Weighted cluster bounds for the Hubbard model of poly(2,6-pyridinylene vinylene)

An infinite chain of C7H5N units is modelled by one π orbital on each of the sites A, C, D, E, F, G, L (carbon); B (imine nitrogen). Each cell's bonds, with the far end's cell offset in brackets, are of five types:
  α: G–L, with t = 2.6
  β: A–B, B–C, with t = 2.4
  γ: A–F, C–D, with t = 2.4
  δ: D–E, E–F, with t = 2.4
  ζ: C–G, L–A(1), with t = 2.2
Coordination numbers are 3 for A and C, and 2 for B, D, E, F, G and L.

  H = −Σ_bonds t T_ij + Σ_sites [(U/2) q_i² + ε q_i],

with T_ij = Σ_σ (c†_iσ c_jσ + h.c.) and q_i = n_i − 1. Here U = 5; ε = 0 on A, C, D, E, F, G and L; ε = −1.2 on B. Energies are in eV. There is n = 1 electron per site, and e is the ground-state energy per site. How well do clusters of 2 to 7 sites, and stars, bound e from below?

Bounds are rounded outwards (lower ones down, upper ones up), and levels are rounded down unless marked “about”. Unless stated otherwise, gaps and percentages come from the printed numbers.

Single bonds. Sharing each site's terms equally among its bonds writes H − μ Σ q_i, with μ = −1, as a sum of two-site operators h.
  α, 1 per cell (1 = G, 2 = L): h = −2.6 T_12 + 1.25(q_1² + q_2²) + 0.5(q_1 + q_2). With N = 0 to 4 electrons the lowest levels are 1.5, −1.85, −4.0982, −0.85 and 3.5.
  β, 2 per cell (1 = A, 2 = B): h = −2.4 T_12 + (5/6) q_1² + 1.25 q_2² + (1/3) q_1 − 0.1 q_2. The levels are 1.85, −1.5124, −3.8825, −1.2417 and 139/60.
  γ, 2 per cell (1 = A, 2 = F): h = −2.4 T_12 + (5/6) q_1² + 1.25 q_2² + (1/3) q_1 + 0.5 q_2. The levels are 1.25, −1.7783, −3.8719, −0.9594 and 35/12.
  δ, 2 per cell (1 = D, 2 = E): h = −2.4 T_12 + 1.25(q_1² + q_2²) + 0.5(q_1 + q_2). The levels are 1.5, −1.65, −3.7101, −0.65 and 3.5.
  ζ, 2 per cell (1 = C, 2 = G): h = −2.2 T_12 + (5/6) q_1² + 1.25 q_2² + (1/3) q_1 + 0.5 q_2. The levels are 1.25, −1.5786, −3.4819, −0.7610 and 35/12.
A cell has ⟨Σ q_i⟩ = 0, so e ≥ [−4.0982 + 2 × (−3.8825) + 2 × (−3.8719) + 2 × (−3.7101) + 2 × (−3.4819)]/8 ≥ −4.2489.

Stars. Give each site its own terms and half of each of its bonds. Its neighbours then enter through a single orbital 2, with hopping ½√(Σt²).
  A and C: Σt² = 2 × 2.4² + 2.2², so h = −√4.09 T_12 + 2.5 q_1², with lowest level −2.9835 at N = 2.
  B: Σt² = 2 × 2.4², so h = −√2.88 T_12 + 2.5 q_1² − 1.2 q_1, with lowest level −2.4645 at N = 2.
  D and F: Σt² = 2 × 2.4², so h = −√2.88 T_12 + 2.5 q_1², with lowest level −2.3670 at N = 2.
  E: Σt² = 2 × 2.4², so h = −√2.88 T_12 + 2.5 q_1², with lowest level −2.3670 at N = 2.
  G and L: Σt² = 2.6² + 2.2², so h = −√2.9 T_12 + 2.5 q_1², with lowest level 1.25 − 0.45√65 ≥ −2.3781 at N = 2.
So e ≥ [2 × (−2.9835) − 2.4645 + 2 × (−2.3670) − 2.3670 + 2 × (−2.3781)]/8 ≥ −2.5361.

Upper bounds come from trial states. Uncorrelated sites, filled at random so as to minimize just the on-site terms, have energy 0. A Hartree–Fock state with no appreciable local spins and about equal densities on equivalent sites gives e ≤ −2.0247. Matrix-product states of bond dimension 16, 40 and 100 give e ≤ −2.1647, −2.1992 and −2.2013. A gap is the distance from a lower bound to −2.2013, relative to the energy 2.2013 gained over the uncorrelated sites.

Anderson's clusters. Averaging a ground state over the lattice's symmetries keeps its energy and gives equivalent terms equal means. The equivalent sites are A ~ C, D ~ F and G ~ L. So if a cluster operator h has the same total coefficient, for each type of term, as one cell of H − μ Σ q_i, then 8e = ⟨h⟩, which is at least the lowest level λ of h over all sectors of particle number and Sᶻ. Each bound has its own best μ, and a cluster's means refer to a mixture of the lowest states of h with the right density. Several clusters (I, II, …) may share h, and then their λ add. In equal sharing, each of them counts once for every symmetric copy that it has per cell. The table gives the lower bound on e when each total is shared equally, and when the shares are optimized. Sites are named by position, so B1 is site B of cell 1.
row | sites | shape | bonds | largest sector | equal weights | optimized | gap | seconds
(a) | A0 B0 F0; C0 G0 L0; D0 E0 F0 | path; path; path | 1β 1γ; 1α 1ζ; 2δ | 9 | −2.9177 | −2.8355 | 29% | 0.3
(b) | A0 E0 F0; C0 G0 L0; A0 B0 C0 | path; path; path | 1γ 1δ; 1α 1ζ; 2β | 9 | −2.8901 | −2.8118 | 28% | 0.3
(c) | B0 C0 D0 G0; A0 D0 E0 F0; C0 D0 G0 L0 | star; path; path | 1β 1γ 1ζ; 1γ 2δ; 1α 1γ 1ζ | 36 | −2.7901 | −2.4462 | 11% | 1
(d) | B0 C0 D0 G0; A0 D0 E0 F0; C0 G0 L0 A1 | star; path; path | 1β 1γ 1ζ; 1γ 2δ; 1α 2ζ | 36 | −2.7528 | −2.4434 | 11% | 0.8
(e) | B0 C0 D0 G0 L0; A0 B0 D0 E0 F0; A0 B0 C0 D0 F0 | tree; path; path | 1α 1β 1γ 1ζ; 1β 1γ 2δ; 2β 2γ | 100 | −2.5636 | −2.4064 | 9.3% | 2
(f) | B0 C0 D0 G0 L0; A0 C0 D0 E0 F0; A0 B0 C0 D0 G0 | tree; path; tree | 1α 1β 1γ 1ζ; 2γ 2δ; 2β 1γ 1ζ | 100 | −2.6019 | −2.3859 | 8.4% | 2
(g) | B0 C0 D0 E0 G0 L0; A0 B0 C0 D0 E0 F0 | tree; 6-ring | 1α 1β 1γ 1δ 1ζ; 2β 2γ 2δ | 400 | −2.5231 | −2.3752 | 7.9% | 2
(h) | B0 C0 D0 E0 F0 G0 L0; A0 B0 C0 D0 E0 F0 G0 | tree; 6-ring, one dangling site | 1α 1β 1γ 2δ 1ζ; 2β 2γ 2δ 1ζ | 1225 | −2.4262 | −2.3034 | 4.6% | 7
Optimized, (e) with 5 sites beats every equal-weight row.

Number the sites as listed, from 1. Row (a) has bonds β 12, γ 13 in I, α 23, ζ 12 in II and δ 12 23 in III. Its optimized weights, at μ = 0.04, round to
  h on I = −4.8 T_12 − 4.8 T_13 + 4.22 q_1² + 2.5 q_2² + 2.61 q_3² − 1.24 q_2 − 0.3 q_1 − 0.56 q_3.
  h on II = −2.6 T_23 − 4.4 T_12 + 0.78 q_1² + 5.09 q_2² − 0.09 q_3² + 0.22 q_1 − 0.02 q_2 − 0.06 q_3.
  h on III = −4.8(T_12 + T_23)/2 + 2.39(q_1² + q_3²)/2 + 2.5 q_2² + 0.48(q_1 + q_3)/2 − 0.04 q_2.
With 0, 1, 2, … electrons the lowest levels are about 11.43, 0.63, −7.86, −10.056, −9.57, −2.45, 7.23 on I; 5.64, −2.75, −7.714, −7.710, −7.710, −2.53, 5.92 on II; 4.45, −0.78, −4.50, −4.918, −4.06, −0.05, 5.33 on III. The proved minima give e ≥ [−10.0557 − 7.7141 − 4.9179]/8 ≥ −2.8360. A separate certificate, not shown, has less rounded coefficients, and its own minima over all particle numbers give −2.8355.

Row (b) has bonds γ 13, δ 23 in I, α 23, ζ 12 in II and β 12 23 in III. Its optimized weights, at μ = −0.25, round to
  h on I = −4.8 T_13 − 4.8 T_23 + 0.96 q_1² + 5 q_3² + 2.5 q_2² + 0.7 q_1 + 0.5 q_3 + 0.25 q_2.
  h on II = −2.6 T_23 − 4.4 T_12 + 2.87 q_1² + 5.26 q_2² − 0.26 q_3² + 0.36 q_1 + 0.58 q_2 − 0.08 q_3.
  h on III = −4.8(T_12 + T_23)/2 + 1.17(q_1² + q_3²)/2 + 2.5 q_2² − 0.95 q_2 − 0.56(q_1 + q_3)/2.
The levels are about 7.01, −2.89, −9.84, −10.222, −8.83, −0.94, 9.91 on I; 7.01, −1.61, −6.985, −6.984, −6.986, −0.84, 8.73 on II; 5.18, −0.61, −4.68, −5.288, −5.285, −2.22, 2.16 on III. The proved minima give e ≥ [−10.2218 − 6.9858 − 5.2880]/8 ≥ −2.8120. A separate certificate with less rounded coefficients gives −2.8118.

Row (g) has bonds α 56, β 12, γ 23, δ 34, ζ 25 in I and β 12 23, γ 16 34, δ 45 56 in II. In its certificate, at μ = 0.18, h is the sum over rows of the coefficient times the average of the operators.
operators | equal share | mean at equal shares (uncertified) | optimized coefficient, rounded
T_ij on β bonds, total −4.8:
  I: T_12 | 1/2 | 1.27 | −4.02
  II: T_12, T_23 | 1/2 | 1.28 | −0.78
T_ij on γ bonds, total −4.8:
  I: T_23 | 1/2 | 0.64 | −3.59
  II: T_16, T_34 | 1/2 | 1.26 | −1.21
T_ij on δ bonds, total −4.8:
  I: T_34 | 1/2 | 1.74 | −0.4
  II: T_45, T_56 | 1/2 | 1.28 | −4.4
q_i² on A and C, total 5:
  I: q_2² | 1/2 | 0.41 | 4.81
  II: q_1², q_3² | 1/2 | 0.36 | 0.19
q_i² on B, total 2.5:
  I: q_1² | 2/3 | 0.28 | 1.82
  II: q_2² | 1/3 | 0.39 | 0.68
q_i² on D and F, total 5:
  I: q_3² | 1/2 | 0.34 | 1.71
  II: q_4², q_6² | 1/2 | 0.36 | 3.29
q_i² on E, total 2.5:
  I: q_4² | 2/3 | 0.32 | −0.3
  II: q_5² | 1/3 | 0.39 | 2.8
q_i² on G and L, total 5:
  I: q_5² | 1/2 | 0.39 | 4.54
  I: q_6² | 1/2 | 0.26 | 0.46
q_i on B, total −1.38:
  I: q_1 | 2/3 | 0.05 | −0.71
  II: q_2 | 1/3 | 0.05 | −0.67
q_i on A and C, total −0.36:
  I: q_2 | 1/2 | −0.01 | 0.48
  II: q_1, q_3 | 1/2 | −0.01 | −0.84
q_i on D and F, total −0.36:
  I: q_3 | 1/2 | 0.03 | 0.26
  II: q_4, q_6 | 1/2 | 0.01 | −0.62
q_i on E, total −0.18:
  I: q_4 | 2/3 | −0.05 | 0.01
  II: q_5 | 1/3 | −0.05 | −0.19
q_i on G and L, total −0.36:
  I: q_5 | 1/2 | −0.004 | −0.16
  I: q_6 | 1/2 | −0.02 | −0.2
The terms that leave no choice add −2.6 T_56 − 4.4 T_25 on I.
The levels are about 13.36, 2.35, −6.32, −9.78, −12.19, −13.291, −13.288, −13.288, −12.49, −10.42, −7.29, 1.40, 12.72 on I; 9.28, 3.62, −0.57, −2.19, −3.74, −4.77, −5.714, −5.669, −5.49, −5.08, −4.18, −0.54, 4.64 on II. The proved minima give e ≥ [−13.2913 − 5.7136]/8 ≥ −2.3757. A separate certificate with less rounded coefficients gives −2.3752. Equal weights let ⟨T_16⟩ in II exceed ⟨T_23⟩ in I by 0.62, and the optimum brings both to about 1.07.

Reweighting (g) gains 0.1479, or 46% of its gap at equal weights. By the unrounded bounds of separate runs, reweighting only T_ij gives 52% of that gain, only q_i² gives 17% and only q_i gives under 1%. Reweighting all but T_ij gives 18%, all but q_i² gives 52% and all but q_i gives 98%.

The gap 0.1739 of (g) splits among the terms of H by the difference of their uncertified means:
term | coefficient per site | mean in the bound | in the best trial state | part of the gap
T_ij on α bonds | −0.325 | 1.6443 | 1.6047 | 0.0129
T_ij on β bonds | −0.6 | 1.3158 | 1.1881 | 0.0766
T_ij on γ bonds | −0.6 | 1.0699 | 1.1701 | −0.0601
T_ij on δ bonds | −0.6 | 1.3098 | 1.2617 | 0.0289
T_ij on ζ bonds | −0.55 | 0.9078 | 0.7041 | 0.1120
q_i² on A and C | 0.625 | 0.3944 | 0.3817 | −0.0079
q_i² on B | 0.3125 | 0.3552 | 0.3696 | 0.0045
q_i² on D and F | 0.625 | 0.3361 | 0.3561 | 0.0125
q_i² on E | 0.3125 | 0.3519 | 0.3580 | 0.0019
q_i² on G and L | 0.625 | 0.3455 | 0.3334 | −0.0076
q_i on B | −0.15 | 0.1176 | 0.1166 | 0.0002

Result: −2.3034 ≤ e ≤ −2.2013 eV, a gap of 4.6%. The lower bound comes from row (h), by a separate certificate that is not shown. The best mean-field energy found, −2.0247, is too high by 0.1766 to 0.2787.